From density inequalities to an energy bound: the berkelium atom

The berkelium atom has 97 electrons and a fixed nucleus, with H = Σᵢ(−½∇ᵢ² − 97/rᵢ) + W (continuum, nonrelativistic, atomic units), where W sums 1/rᵢⱼ over 4656 pairs. A state with density ρ has kinetic energy T ≥ K∫ρ^(5/3) with K = 2.235 (Lieb–Thirring, with Frank, Hundertmark, Jex and Nam's constant), and ⟨W⟩ ≥ D(ρ) − C∫ρ^(4/3) with C = 1.68 (Lieb–Oxford), where D is the Hartree energy. Use them to bound Bk's lowest energy E.

Bounds are rounded outwards (lower ones down, upper ones up). Gaps and percentages come from the printed numbers.

The Hartree–Fock determinant [Rn] 5f¹⁰ 7s ⁶I gives E ≤ −29100. It has T = 29100 against K∫ρ^(5/3) = 21672, and a repulsion 471 below its Hartree energy against the allowance C∫ρ^(4/3) = 1034 (ρ spherically averaged). So Lieb–Thirring gives away 7428, or 26% of T, and Lieb–Oxford 563.

Without W, Lieb–Thirring gives E ≥ −1.471 × 97² × 97^(1/3) ≥ −63594, where the exact shells give −97²(2/2 + 8/8 + 18/18 + 32/32 + 37/50) ≥ −44599. To keep W, use D(ρ) ≥ ∫Vρ − D(σ), which drops D(ρ − σ) ≥ 0. Here σ is a sum of Gaussians of charges q and radii a, with the potential V = Σq erf(r/a)/r. Then E ≥ 97μ − D(σ) + ∫min[Kρ^(5/3) − Cρ^(4/3) − (97/r − V + μ)ρ], minimized over ρ at each point. With (q, a) = (2.8, 0.011), (15, 0.055), (38.1, 0.18), (38.7, 0.6) and μ = −1.4, E ≥ −44063. That beats the bare shells by 536.

Instead, apply Lieb–Thirring only to a share ε of T, just to tame the concave term, and keep the rest exact. As f(ρ) = εKρ^(5/3) − Cρ^(4/3) ≥ −C²ρ/(4εK), that costs about εT + 97C²/(4εK) = 29100ε + 30.6/ε, which suggests ε ≈ 0.032. The full bound is best at ε = 0.032, which leaves 97 electrons in h = −0.484∇² − 97/r + V − C²/(0.128K), a shift of about 9.87. Then (q, a) = (2.1, 0.012), (12.1, 0.058), (31.9, 0.19), (31.4, 0.51), (18.3, 1.4) gives D(σ) ≤ 11399.15 (the unrounded sum of self-energies near 147, 1007, 2137, 771, 95.4 and cross terms near 484, 397, 146, 31.0, 2192, 835, 178, 2077, 466, 435) and, per electron, the lower bounds 1s² −4233.27, 2s² −744.41, 2p⁶ −721.19, 3s² −196.58, 3p⁶ −185.17, 3d¹⁰ −163.45, 4s² −57.47, 4p⁶ −52.11, 4d¹⁰ −42.01, 4f¹⁴ −28.21, 5s² −19.79, 5p⁶ −17.69, 5d¹⁰ −14.01, 6s² −11.03, 6p⁶ −10.48, 7s² −10.04, 7p⁶ −9.99, 6d³ −9.96, so E ≥ −19144.48 − 11399.15 ≥ −30544.

A better line under f is a tangent to its convex envelope g, taken at the local value of σ: f(ρ) ≥ g(σ) + g′(σ)(ρ − σ). For ε = 0.048, g = f above ρ = (C/(2εK))³ = 480, where the determinant has about 25 electrons. Now h = −0.476∇² − 97/r + V + g′(σ), with (q, a) = (0.2, 0.0048), (1.2, 0.011), (5.5, 0.037), (16.3, 0.1), (38.3, 0.27), (32.5, 0.92). The tables give its terms at a few radii (adding V's parts as rounded), and then its filled levels beside the unscreened ones.

r | σ | V | g′(σ)
0.01 | 96500 | 20 + 96 + 164 + 183 + 160 + 40 = 663 | 273
0.03 | 13200 | 7 + 40 + 137 + 179 + 159 + 40 = 562 | 46.9
0.1 | 1400 | 2 + 12 + 55 + 137 + 153 + 40 = 399 | −2.68
0.3 | 109 | 0.7 + 4.0 + 18.3 + 54.3 + 112.8 + 38.5 = 228.6 | −6.58
1 | 2.3 | 0.2 + 1.2 + 5.5 + 16.3 + 38.3 + 28.5 = 90.0 | −6.58
3 | under 0.001 | 0.07 + 0.40 + 1.83 + 5.43 + 12.77 + 10.83 = 31.33 | −6.58
10 | under 0.001 | 0.02 + 0.12 + 0.55 + 1.63 + 3.83 + 3.25 = 9.40 | −6.58

subshell | electrons | −97²/(1.904n²) | determinant's orbital energy | level ≥
1s | 2 | −4942 | −4147 | −4063.78
2s | 2 | −1235 | −734 | −722.40
2p | 6 | −1235 | −710 | −701.60
3s | 2 | −549 | −191 | −190.45
3p | 6 | −549 | −179 | −180.06
3d | 10 | −549 | −158 | −160.58
4s | 2 | −309 | −50.6 | −53.58
4p | 6 | −309 | −45.1 | −48.60
4d | 10 | −309 | −35.0 | −39.19
4f | 14 | −309 | −20.7 | −25.89
5s | 2 | −198 | −11.4 | −17.03
5p | 6 | −198 | −9.11 | −15.01
5d | 10 | −198 | −5.06 | −11.38
6s | 2 | −137 | −1.51 | −8.02
6p | 6 | −137 | −0.833 | −7.58
7s | 2 | −101 | −0.132 | −7.14
5f | 9 | −198 | −0.467 | −7.11

With D(σ) ≤ 11449.16 (the unrounded sum of self-energies near 3.32, 52.2, 326, 1060, 2167, 458 and cross terms near 22.6, 33.3, 36.7, 32.0, 7.97, 193, 219, 192, 47.8, 949, 872, 219, 2447, 646, 1465) and ∫[σg′(σ) − g(σ)] ≤ 417.39, E ≥ −18379.85 − 11449.16 − 417.39 ≥ −30247. Other shares, with σ refitted, give:

ε | constant shift: E ≥ | tangent: E ≥ | gain
0.01 | −31991 | −31981 | 10
0.02 | −30755 | −30680 | 75
0.1 | −32128 | −30509 | 1619
0.2 | −35952 | −31306 | 4646

Evaluating each step in the determinant splits the gap (uncertified):

step | constant, ε = 0.032 | tangent, ε = 0.048
Lieb–Oxford | 563 | 563
Lieb–Thirring on εT | 238 | 357
replacing f by a line | 616 | 209
D(ρ − σ) | 7 | 5
the rest (orbital relaxation, mesh and rounding) | 20 | 13

The pointwise, constant and tangent bounds miss the determinant by 51%, 5.0% and 3.9% of its energy. In the last, Lieb–Oxford causes 49% of the gap. The bound −30247 closes 93% of the bare shells' gap. Onsager's smearing, which needs no share of T, gives the best bound, E ≥ −29560. The pointwise, constant and tangent bounds took 0.3, 1 and 6 seconds, but the constant one started from the σ of Onsager's bound, which took 5.